An electron in a tetragonal nanocrystal with 12 facets

In nm, the crystal is cut out by x ≤ 3 and 2x + z ≤ 7, with their images under all sign changes and the exchange of x and y. Bound the lowest eigenvalue λ of the continuum −∇² with hard walls, and the confinement energy 38.1λ/m meV for an effective mass of m = 0.1 electron masses.

Bounds are rounded outwards (lower ones down, upper ones up). Gaps, percentages and energies in meV come from the printed bounds.

facet | copies | corners | area | distance from (0, 0, 0) | copies×area/distance
x = 3 | 4 | (3, −3, −1), (3, 3, −1), (3, 3, 1), (3, −3, 1) | 12 | 3 | 16
2x + z = 7 | 8 | (3, −3, 1), (3, 3, 1), (0, 0, 7) | 9√5 | 7√5/5 | 360/7

The volume is 48 + 168 = 216, and a ball of that volume has a lower level (Faber–Krahn), so λ ≥ 0.7123. A trial state that is constant on scaled copies of the surface gives λ ≤ π²Σ(area/distance)/(3×volume) ≈ π²×67.4286/(3×216.000), at most 1.027.

The section at height z or −z has the area S = 36 for 0 ≤ z ≤ 1 and 49 − 14z + z² for 1 ≤ z ≤ 7. By Faber–Krahn in the plane it costs at least V = (2.4048255…)²π/S, so the lowest level of −f″ + Vf is a lower bound. With each slab's least V, integrate −f″ + Vf = 0.711f downwards from f(7) = 0:

down to z | largest S | V ≥ | −f′/f
6.8 | 0.04000 | 454 | 21
6.4 | 0.3600 | 50.4 | 7.07
6 | 1.000 | 18.1 | 4.25
5.6 | 1.960 | 9.26 | 3.03
5.2 | 3.240 | 5.60 | 2.33
4.8 | 4.840 | 3.75 | 1.87
4.4 | 6.760 | 2.68 | 1.54
4 | 9.000 | 2.01 | 1.29
3.6 | 11.56 | 1.57 | 1.08
3.2 | 14.44 | 1.25 | 0.909
2.8 | 17.64 | 1.02 | 0.759
2.4 | 21.16 | 0.858 | 0.628
2 | 25.00 | 0.726 | 0.507
1.6 | 29.16 | 0.623 | 0.392
1.2 | 33.64 | 0.540 | 0.279
0.8 | 36.00 | 0.504 | 0.175
0.4 | 36.00 | 0.504 | 0.085
0 | 36.00 | 0.504 | 0.0016

With no node and f still growing at the middle, λ ≥ 0.711. Among states even under x → −x, y → −y and z → −z, Liu's Crouzeix–Raviart bound (9964 faces) puts the first two levels above 0.776 and 1.84. Given the second, Lehmann–Goerisch turns each Ritz upper bound into a lower one, here with polynomials on 75 tetrahedra:

degree | functions | lower | upper | gap/upper | time
2 | 104 | 0.811 | 0.824 | 1.6% | 20 ms
3 | 345 | 0.81681 | 0.81730 | 0.060% | 30 ms
4 | 812 | 0.817005 | 0.817092 | 0.011% | 90 ms
6 | 2724 | 0.817044 | 0.817060 | 0.0020% | 0.5 s

With 0.817044 ≤ λ ≤ 0.817060, the energy is 311.293 to 311.300 meV, of which Faber–Krahn proves 87% and the slices 87%. The lowest level that is odd under x → −x lies in [1.75713, 1.75756], by the same method, so it is 358.16 to 358.34 meV higher. The lowest level that is odd under z → −z lies in [1.43077, 1.43085], by the same method, so it is 233.82 to 233.87 meV higher.